Stark shift of 1,2-dithietane at 2 kV/cm

Treat 1,2-dithietane (SMILES C1CSS1), in one puckered conformation, as a rigid rotor with principal axes a, b and c, ignoring nuclear spin and any torsion or inversion (whose tunnelling can average away a component of a real dipole). Its calculated dipole (B3LYP/def2-SVPD) is 2.54 D along the b axis. With no angular momentum about the field, a state is a function of the field's direction n = (x, y, z) in the frame (a, b, c). In GHz, with its rounded rotational constants, a coupling of 0.5034 per D·kV/cm and L = −i n×∇ on the unit sphere,

H = 6.87 L_x² + 5.12 L_y² + 3.12 L_z² − 2.56y.

Bound its lowest eigenvalue E, and how well 2 kV/cm orients the dipole. All claims are about this model, not about experiment.

Bounds, including derived ones and any figure marked "at least", are rounded outwards (lower ones down, upper ones up). Gaps and percentages come from the printed bounds.

The field term alone gives E ≥ −2.56. To use the kinetic energy, take Barta's bound E ≥ min Hψ/ψ with ψ = exp(k·n). The linear part of this local energy is (9.99k_y − 2.56)y, when k_x = k_z = 0, and the rest is −6.87(n×k)_x² − 5.12(n×k)_y² − 3.12(n×k)_z². Cancelling the linear part, with k ≈ (0, 0.256, 0), proves E ≥ −0.452. The better choice k = (0, 0.23, 0) has

Hψ/ψ ≈ −0.2623y − 0.165x² − 0.3634z².

Add 0.364(x² + y² + z² − 1), which is zero, and complete the squares:

0.199x² + 0.364(y − 0.3603)² + 0.000577z² − 0.4113.

Done in exact fractions, this gives E ≥ −0.412.

From above, k = (0, 0.25, 0) has |⟨n⟩| = coth 2|k| − 1/(2|k|) = 0.1639534, with |k| = 0.2500000, and energy (0.1639534/0.2500000)(4.995·0.25² − 2.56·0.25). Hence E ≤ −0.21498.

For a convergent ladder, keep the spherical harmonics up to J, and within the rest replace the field term by its minimum, −2.56. That lowers H and leaves only shell J + 1 coupled; higher shells lie above 3.12(J + 2)(J + 3) − 2.56. At J = 0 the coupled levels solve E = −2.56²/[3(7.430 − E)], the rest of shell 1 lies at 5.680 and 9.430, and the bound is the least of all these.

J | lower | Ritz (upper) | gap/|E| | time
0 | −0.29 | 0 | 135% | 4 ms
1 | −0.2155 | −0.2140 | 0.70% | 5 ms
2 | −0.2153394 | −0.2153378 | 0.00074% | 5 ms
3 | −0.21533930 | −0.21533929 | 4.6×10⁻⁶% | 6 ms

So the exponentials miss E by 91% from below and 0.17% from above, and the ladder passes them at J = 0 and J = 2. Second-order perturbation theory, −(2.56²/9.99)/3 = −0.21867, is too low by at least 0.0033. Harmonic libration about the field, with quanta 3.997 and 5.931, gives half their sum less 2.56, or 2.404, too high by at least 2.6.

E is concave in the field, and its slope against the relative field is −2.56⟨cos⟩, for the angle between dipole and field. At 1.98 and 2.02 kV/cm it is at least −0.211117 and −0.219602, against at most −0.215339 midway. So (−0.211117 + 0.215339)/0.01 ≤ 2.56⟨cos⟩ ≤ (−0.215339 + 0.219602)/0.01, and for 1,2-dithietane ⟨cos⟩ lies in [0.1649, 0.1666]. The next eigenvalue of this H, 8.24 above E without a field, lies in [8.159453, 8.159454] by the last row's matrices, which is 8.37479 to 8.37480 above it.

Gaps and ratios use the printed bounds unless stated. Intermediate decimals and uncertified values are each rounded from full precision. The comparisons with E use the table's best bounds, which are tighter than the worked exponentials'.